Bazley's projection for a perturbed oscillator in three dimensions

(a) A particle in three dimensions has H = −∇² + V with V = V₀ + P, V₀ = r² and P = 1/(2(r² + 2)) (ħ²/2m = 1). E₀ is its lowest energy with angular momentum ℓ = 3. Bound E₀ from below using only matrix elements of 1/P.
(b) As in (a), with V₀ = 4r².

Bounds are rounded outwards (lower ones down, upper ones up). Gaps and percentages come from the rounded numbers as printed.

(a) Writing ψ = r³Yf(r), with Y a spherical harmonic, makes f a radial function in 9 dimensions, with ∇²f = f″ + 8f′/r and weight r⁸.

With V₀ alone the levels are eₙ = 4n + 9, so E₀ ≥ 9. As P > 0, Cauchy–Schwarz gives P ≥ Σ|φᵢ⟩(M⁻¹)ᵢⱼ⟨φⱼ| over the first few eigenfunctions, with Mᵢⱼ = (φᵢ, φⱼ/P). This leaves all other levels unmoved. Here 1/P = 2r² + 4. In units of ‖φ₀‖², integrals are averages over e^(−r²), with ⟨rⁿ⁺²⟩/⟨rⁿ⟩ = (n + 9)/2.

Start with φ₀ = e^(−r²/2):
  M₀₀ = ⟨4 + 2r²⟩ = 4 + 9 = 13
The lowest level moves to 9 + 1/13 = 118/13, which is under e₁ = 13 and so bounds E₀.

Add φ₁ = (1 − 2r²/9)e^(−r²/2), of energy 13 and squared norm 2/9:
  M₀₁ = ⟨4 + 10r²/9 − 4r⁴/9⟩ = 4 + 5 − 11 = −2
  M₁₁ = ⟨4 + 2r²/9 − 56r⁴/81 + 8r⁶/81⟩ = 4 + 1 − 154/9 + 143/9 = 34/9
On this span the operator is diag(e) + M⁻¹diag(‖φ‖²) = [[1844/203, 2/203], [9/203, 2652/203]]. Its characteristic equation 203E² − 4496E + 24090 = 0 has no root below 9.0836, which is under e₂ = 17 and so bounds E₀.

Add φ₂ = (1 − 4r²/9 + 4r⁴/99)e^(−r²/2), of energy 17 and squared norm 8/99:
  M₀₂ = ⟨4 + 2r²/9 − 8r⁴/11 + 8r⁶/99⟩ = 4 + 1 − 18 + 13 = 0
  M₁₂ = ⟨4 − 2r²/3 − 692r⁴/891 + 8r⁶/33 − 16r⁸/891⟩ = 4 − 3 − 173/9 + 39 − 65/3 = −8/9
  M₂₂ = ⟨4 − 14r²/9 − 592r⁴/891 + 368r⁶/891 − 640r⁸/9801 + 32r¹⁰/9801⟩ = 4 − 7 − 148/9 + 598/9 − 2600/33 + 1105/33 = 56/33
On this span the operator is diag(e) + M⁻¹diag(‖φ‖²) = [[33532/3691, 42/3691, 8/3691], [189/3691, 48256/3691, 52/3691], [99/3691, 143/3691, 62950/3691]]. Its characteristic equation 3691E³ − 144738E² + 1833286E − 7476788 = 0 has no root below 9.08464, which is under e₃ = 21 and so bounds E₀.

Upper bound. Take f = (2 + r²)φ with φ = e^(−2r²/3), where the prefactor cancels the denominator of P. Averaging over the normalized φ², ⟨rⁿ⁺²⟩/⟨rⁿ⟩ = 3(n + 9)/8, so ⟨r²⟩ = 27/8, ⟨r⁴⟩ = 891/64 and ⟨r⁶⟩ = 34749/512. Then
  norm = ⟨r⁴ + 4r² + 4⟩ = 891/64 + 27/2 + 4 = 2011/64
  kinetic = ⟨16r⁶/9 + 16r⁴/9 + 4r²/9⟩ = 3861/32 + 99/4 + 3/2 = 4701/32
  potential = ⟨r⁶ + 4r⁴ + 9r²/2 + 1⟩ = 34749/512 + 891/16 + 243/16 + 1 = 71549/512
and E₀ ≤ (4701/32 + 71549/512)/(2011/64) < 9.12264.

So 9.08464 ≤ E₀ ≤ 9.12264, a gap of 45% of the shift that P causes (0.0849). Numerically (uncertified) E₀ ≈ 9.084927. On the same scale the lower bounds 9.00000, 9.07692, 9.08360 and 9.08464 miss it by 100%, 9.4%, 1.6% and 0.34%, and the upper by 44%.

(b) With V₀ alone the levels are eₙ = 2(4n + 9), so E₀ ≥ 18. Here 1/P = 2r² + 4. In units of ‖φ₀‖², integrals are averages over e^(−2r²), with ⟨rⁿ⁺²⟩/⟨rⁿ⟩ = (n + 9)/4.

Start with φ₀ = e^(−r²):
  M₀₀ = ⟨4 + 2r²⟩ = 4 + 9/2 = 17/2
The lowest level moves to 18 + 2/17 = 308/17, which is under e₁ = 26 and so bounds E₀.

Add φ₁ = (1 − 4r²/9)e^(−r²), of energy 26 and squared norm 2/9:
  M₀₁ = ⟨4 + 2r²/9 − 8r⁴/9⟩ = 4 + 1/2 − 11/2 = −1
  M₁₁ = ⟨4 − 14r²/9 − 80r⁴/81 + 32r⁶/81⟩ = 4 − 7/2 − 55/9 + 143/18 = 7/3
On this span the operator is diag(e) + M⁻¹diag(‖φ‖²) = [[2048/113, 4/339], [6/113, 8848/339]]. Its characteristic equation 339E² − 14992E + 160360 = 0 has no root below 18.12381, which is under e₂ = 34 and so bounds E₀.

Upper bound. Take f = (2 + r²)φ with φ = e^(−5r²/4), where the prefactor cancels the denominator of P. Averaging over the normalized φ², ⟨rⁿ⁺²⟩/⟨rⁿ⟩ = (n + 9)/5, so ⟨r²⟩ = 9/5, ⟨r⁴⟩ = 99/25 and ⟨r⁶⟩ = 1287/125. Then
  norm = ⟨r⁴ + 4r² + 4⟩ = 99/25 + 36/5 + 4 = 379/25
  kinetic = ⟨25r⁶/4 + 15r⁴ + 9r²⟩ = 1287/20 + 297/5 + 81/5 = 2799/20
  potential = ⟨4r⁶ + 16r⁴ + 33r²/2 + 1⟩ = 5148/125 + 1584/25 + 297/10 + 1 = 33811/250
and E₀ ≤ (2799/20 + 33811/250)/(379/25) = 137597/7580 < 18.15264.

So 18.12381 ≤ E₀ ≤ 18.15264, a gap of 23% of the shift that P causes (0.124). Numerically (uncertified) E₀ ≈ 18.124494. On the same scale the lower bounds 18.00000, 18.11764 and 18.12381 miss it by 100%, 5.5% and 0.55%, and the upper by 23%.